Two bosons in a box with a barrier, in one dimension

Two bosons (ħ = m = 1) move in the continuum between hard walls at x = ±4, in the potential v(x) = χ[−0.25, 0.25], where χ is 1 on its interval and 0 elsewhere. They have the Gaussian repulsion w(r) = 0.5 exp(−4r²). E is the lowest level, and E′ the second level.

Bounds, including those on one-particle levels and Onsager's cost, are rounded outwards (lower ones down, upper ones up). Tabulated gaps come from the printed numbers.

The lowest one-particle levels are:
orbital | free wavenumber | energy to first order in v | certified at least
1 | (1/8)π | 0.0771 + 0.1246 | 0.1684
2 | (1/4)π | 0.3084 + 0.0016 | 0.3099
3 | (3/8)π | 0.6940 + 0.1214 | 0.8139
4 | (1/2)π | 1.2337 + 0.0062 | 1.2396
Dropping w gives E ≥ 2 × 0.1684 = 0.3368.

Onsager: w is positive definite, so the two particles with countercharges 0.3 and 0.3 at −1.5 and 1.5 have energy ≥ 0, self-terms included. In place of their repulsion, v gains 0.3w(|x + 1.5|) + 0.3w(|x − 1.5|), at a cost of ½(2 + 0.3² + 0.3²)w(0) + 0.09w(3) ≤ 0.546. The new levels give E ≥ 2 × 0.218 − 0.546 = −0.110, worse than dropping w.

A preliminary trial state gives E ≤ 0.4. Bazley's inequality w ≥ P[P(w + c)⁻¹P]⁻¹P − c holds for any projection P and shift c > 0. If P keeps the orbital products with energy under the cutoff 0.4 + c, all others stay at or above 0.4, and a finite matrix gives the bound. For the orbitals (1,1) alone, ⟨w⟩ ≈ 0.071 would become 1/4.300 − 0.2 ≈ 0.033 at c = 0.2. The cutoff 0.6 keeps (1,1) and (1,2), where 1/(w + 0.2) ≈ [[4.300, 0], [0, 3.744]]. From unrounded entries and orbital energies, H becomes [[0.369, 0], [0, 0.546]], which gives 0.369. The best trial state's main configurations in the first eight orbitals have these uncertified weights.
orbitals | energy | in that matrix's lowest state | in the best trial state
(1,1) | 2 × 0.1684 = 0.3368 | 1.0000 | 0.9592
(2,2) | 2 × 0.3099 = 0.6198 | left out | 0.0382
(3,3) | 2 × 0.8139 = 1.6278 | left out | 0.0008
(1,3) | 0.1684 + 0.8139 = 0.9823 | left out | 0.0008
(2,4) | 0.3099 + 1.2396 = 1.5495 | left out | 0.0004
(4,4) | 2 × 1.2396 = 2.4792 | left out | 0.0003
all others | – | under 0.0005 | 0.0003

Rayleigh–Ritz gives upper bounds, and gaps are relative to w's effect, 0.0539.
c | cutoff | states | lower | upper | gap | time
0.2 | 0.6 | 2 | 0.369 | 0.409 | 74% | 20 ms
1 | 1.4 | 5 | 0.3859 | 0.3941 | 15% | 20 ms
3 | 3.4 | 16 | 0.3898 | 0.3916 | 3.3% | 20 ms
10 | 10.4 | 51 | 0.39061 | 0.39076 | 0.28% | 20 ms
30 | 30.4 | 151 | 0.390657 | 0.390677 | 0.037% | 40 ms
So 0.390657 ≤ E ≤ 0.390677. Even without w, the enclosures of the orbital energies would leave a gap of 1.8×10⁻⁵. The trial state has ⟨w⟩ ≈ 0.0393 and largest natural occupations 1.920, 0.077, 0.002, 0.001.

The same method encloses the other states.
state | bound without w | main orbitals and weight | lower | upper | minus E
second level | 0.4783 | (1,2), 99% | 0.595584 | 0.595604 | [0.204907, 0.204947]
third level | 0.6198 | (2,2), 95% | 0.7029039 | 0.7029122 | [0.3122269, 0.3122552]

Other repulsions give:
w | E | E′ − E
0.05 exp(−4r²) | [0.34377, 0.34380] | [0.14737, 0.14742]
0.125 exp(−4r²) | [0.35344, 0.35347] | [0.15644, 0.15649]
0.25 exp(−4r²) | [0.36775, 0.36778] | [0.17217, 0.17223]
0.75 exp(−4r²) | [0.40766, 0.40769] | [0.23772, 0.23778]